A moment hierarchy for spins 1/2 on a trivalent cage of 3 triangles, 3 pentagons and 6 hexagons

All 20 sites have spin s = 1/2. H = Σ J Sᵢ·Sⱼ over 30 bonds:
J = 1 on the path 1–2–…–20, 1–6, 1–15, 2–4, 3–13, 5–11, 7–9, 8–16, 10–17, 12–19, 14–20, 18–20
It has 1,048,576 states and 6 site symmetries. Enclose its ground-state energy E₀.

Bounds are rounded outwards (lower ones down, upper ones up). Gaps and percentages come from the printed bounds.

Luttinger–Tisza. As a matrix, J + diag(μ) ⪰ 0 for μ = 2.88 on {1,5,6,10,12,13,14,16,17}, 1.54 on {2,4,8,9,19,20}, 2.54 on {3,7,18} and 3.01 on {11,15}. Then H + ½Σ μSᵢ² is a sum of squares, and E₀ ≥ −½Σ μ s(s+1) = −½(9×2.88×0.75 + 6×1.54×0.75 + 3×2.54×0.75 + 2×3.01×0.75) ≥ −18.3000. With s² instead, unentangled states have ⟨H⟩ ≥ −6.1000.

Or split H into solvable pieces and their symmetry images, and add up the minima. S(A) sums the spins on the sites A:
  S₁·S(2,6,15) ≥ −(1/2)×(3/2 + 1) = −1.25 [6 images]
  0.5 S(2,3,4)² ≥ 0.5×(1/2)×(3/2) = 0.375; likewise S(7,8,9)² and S(18,19,20)²
  S₃·S₁₃ ≥ −(1/2)×(1/2 + 1) = −0.75; likewise S₆·S₇ and S₁₇·S₁₈
Subtract the squares' s(s+1) terms, 4.5×0.75 = 3.375. So E₀ ≥ −6×1.25 + 3×0.375 − 3×0.75 − 3.375 = −12. Luttinger–Tisza's optimum would make S₁·S(2,6,15) ≈ −2.16, below its minimum.

Singlets on 1–15, 2–4, 3–13, 5–11, 6–7, 8–16, 9–10, 12–19, 14–20, 17–18 give E₀ ≤ −10×0.75 = −7.5.

Matrix-product states of spin 1 keeping 10, 30, 100 and 300 multiplets (4 s) certify E₀ ≤ −9.5889, −9.7126, −9.7282 and −9.7284. From below, minimize ⟨H⟩ over moments that obey ⟨O†O⟩ ≥ 0 for O in a growing span of operators, and two commutator conditions that any ground state meets. Quadratics are Sᵢ·Sⱼ, Sᵢ×Sⱼ and the symmetric traceless tensors SᵢᵃSⱼᵇ. Gaps are relative to the best trial energy, −9.7284:
  the identity and the 20 spins, which is Luttinger–Tisza with the best μ (36 moments, <0.1 s): E₀ ≥ −18.2638, gap 88%
  + quadratics on the 30 bonds (231 moments, 0.2 s): E₀ ≥ −10.7238, gap 10%
  + quadratics on 81 pairs within distance 2 (1208 moments, 3 s): E₀ ≥ −10.4340, gap 7.3%
  + ⟨[H, Sᵢ·Sⱼ×Sₖ]⟩ = 0 on connected sites (1208 moments, 3 s): E₀ ≥ −10.4169, gap 7.1%
  + ⟨[O†, [H, O]]⟩ ≥ 0 on bonds (1208 moments, 3 s): E₀ ≥ −10.2895, gap 5.8%
  + Sᵢ(Sⱼ·Sₖ) and Sᵢ·Sⱼ×Sₖ on connected sites (3821 moments, 24 s): E₀ ≥ −9.9513, gap 2.3%
So −0.49757 ≤ E₀/20 ≤ −0.48642. Entanglement gains at least −6.1 + 9.7284 = 3.6284, and the enclosure's width, 0.2229, is 6.1% of that.

The quadratics gain 7.8298 in reaching −10.4340. That bound falls to −10.4883 (under 1% of the gain lost) without Sᵢ·Sⱼ, falls to −10.7325 (4% of the gain lost) without Sᵢ×Sⱼ and falls to −10.4436 (under 1% of the gain lost) without the tensors.

Uncertified mean ⟨Sᵢ·Sⱼ⟩ in the last relaxation (trial state in brackets), for 54 of the 190 pairs:
  distance 1: −0.461 (−0.479) on 6 pairs like 1–2, −0.301 (−0.315) on 6 pairs like 1–6, −0.360 (−0.340) on 6 pairs like 1–15, −0.288 (−0.361) on 6 pairs like 2–3, −0.048 (0.133) on 3 pairs like 2–4, −0.449 (−0.382) on 3 pairs like 3–13
  distance 2: 0.152 (0.173) on 6 pairs like 1–3
  distance 3: −0.176 (−0.156) on 6 pairs like 1–8
  distance 4: 0.073 (0.097) on 6 pairs like 1–10
  distance 5: −0.093 (−0.121) on 6 pairs like 2–18
The pieces' gap of 23% arises as the trial state's unrounded correlations give S₁·S(2,6,15) ≈ −1.14 against −1.25, 0.5 S(2,3,4)² ≈ 0.53 against 0.375 and S₃·S₁₃ ≈ −0.38 against −0.75.

With ⟨H⟩ at most the trial energy, quadratics and commutators certify that in any ground state ⟨Sᵢ·Sⱼ⟩, averaged over the 3 pairs like 2–4, is in [−0.493, 0.218], which leaves its sign open. Likewise S(S+1) ≤ 7.3, so the total spin is at most 2.